Stark shift of 1,2-pentadiene at 150 kV/cm

Treat 1,2-pentadiene (SMILES C=C=CCC), with the dihedral C–C–C–C near 120°, as a rigid rotor with principal axes a, b and c, ignoring nuclear spin and any torsion or inversion (whose tunnelling can average away a component of a real dipole). Its calculated dipole (B3LYP/def2-SVPD) is 0.45 D along the a axis, 0.03 D along the b axis and 0.11 D along the c axis. With no angular momentum about the field, a state is a function of the field's direction n = (x, y, z) in the frame (a, b, c). In GHz, with its rounded rotational constants, a coupling of 0.5034 per D·kV/cm and L = −i n×∇ on the unit sphere,

H = 17.87 L_x² + 2.244 L_y² + 2.207 L_z² − 34x − 2.3y − 8.3z.

Bound its lowest eigenvalue E, and how well 150 kV/cm orients the dipole. All claims are about this model, not about experiment.

Bounds, including derived ones and any figure marked "at least", are rounded outwards (lower ones down, upper ones up), and the field term's minimum is rounded down. Gaps and percentages come from the printed bounds.

The field term alone gives E ≥ −35.0740. To use the kinetic energy, take Barta's bound E ≥ min Hψ/ψ with ψ = exp(k·n). The linear part of this local energy is (4.451k_x − 34)x + (20.077k_y − 2.3)y + (20.114k_z − 8.3)z, and the rest is −17.87(n×k)_x² − 2.244(n×k)_y² − 2.207(n×k)_z². Cancelling the linear part, with k ≈ (7.64, 0.115, 0.413), proves E ≥ −133, worse than before. The better choice k = (2.4, 0.076, 0.275) has

Hψ/ψ ≈ −23.3176x − 0.7741y − 2.7687z − 0.1825x² + 0.8051xy + 2.9621xz − 14.0637y² + 0.747yz − 13.0287z².

Add 14.188(x² + y² + z² − 1), which is zero, and complete the squares:

14.01(x + 0.02874y + 0.1057z − 0.8324)² + 0.1127(y + 2.936z − 0.4612)² + 0.03101(z + 0.03742)² − 23.9173.

Done in exact fractions, this gives E ≥ −23.918.

From above, k = (2.7, 0.08, 0.3) has |⟨n⟩| = coth 2|k| − 1/(2|k|) = 0.8160652, with |k| = 2.717793, and energy (0.8160652/2.717793)(2.2255·2.7² + 10.0385·0.08² + 10.057·0.3² − 34·2.7 − 2.3·0.08 − 8.3·0.3). Hence E ≤ −23.204.

For a convergent ladder, keep the spherical harmonics up to J, and within the rest replace the field term by its minimum, about −35.0740. That lowers H and leaves only shell J + 1 coupled; higher shells lie above 2.207(J + 2)(J + 3) − 35.0740. At J = 0 the coupled levels solve E = −34²/[3(−30.62 − E)] − 2.3²/[3(−15.00 − E)] − 8.3²/[3(−14.96 − E)], and the bound is the least of all these.

J | lower | Ritz (upper) | gap/|E| | time
0 | −41 | 0 | 176% | 4 ms
1 | −34 | −17 | 73% | 5 ms
2 | −25.6 | −22.2 | 15% | 5 ms
3 | −23.35 | −23.14 | 0.90% | 5 ms
4 | −23.2393 | −23.2309 | 0.036% | 8 ms
5 | −23.23616 | −23.23595 | 0.00090% | 9 ms
6 | −23.236099 | −23.236095 | 1.7×10⁻⁵% | 10 ms
7 | −23.236099 | −23.236098 | 4.3×10⁻⁶% | 10 ms

So the exponentials miss E by 2.9% from below and 0.14% from above, and the ladder passes them at J = 3 and J = 4. Second-order perturbation theory, −(34²/4.451 + 2.3²/20.077 + 8.3²/20.114)/3 = −87.8, is too low by at least 64. Harmonic libration about the field, with quanta 12.54 and 14.87, gives half their sum less 35.0740, or −21.37, too high by at least 1.8. Taken alone, the dipole along a gives [−22.841, −22.840], the dipole along b gives [−0.087622, −0.087621] and the dipole along c gives [−1.1084, −1.1083]; their sum is too low by at least 0.79.

E is concave in the field, and its slope against the relative field is −√(34² + 2.3² + 8.3²)⟨cos⟩, for the angle between dipole and field. At 148.5 and 151.5 kV/cm it is at least −22.95247 and −23.52006, against at most −23.23609 midway. So (−22.95247 + 23.23609)/0.01 ≤ √(34² + 2.3² + 8.3²)⟨cos⟩ ≤ (−23.23609 + 23.52006)/0.01, and for 1,2-pentadiene ⟨cos⟩ lies in [0.80863, 0.80964]. The last Ritz state has ⟨n⟩ = (0.811, 0.025, 0.089), uncertified, for a dipole along (0.969, 0.066, 0.237). The next eigenvalue of this H, 4.451 above E without a field, lies in [−2.373303, −2.373298] by the last row's matrices, which is 20.8627 to 20.8629 above it.

Gaps and ratios use the printed bounds unless stated. Intermediate decimals and uncertified values are each rounded from full precision. The comparisons with E use the table's best bounds, which are tighter than the worked exponentials'.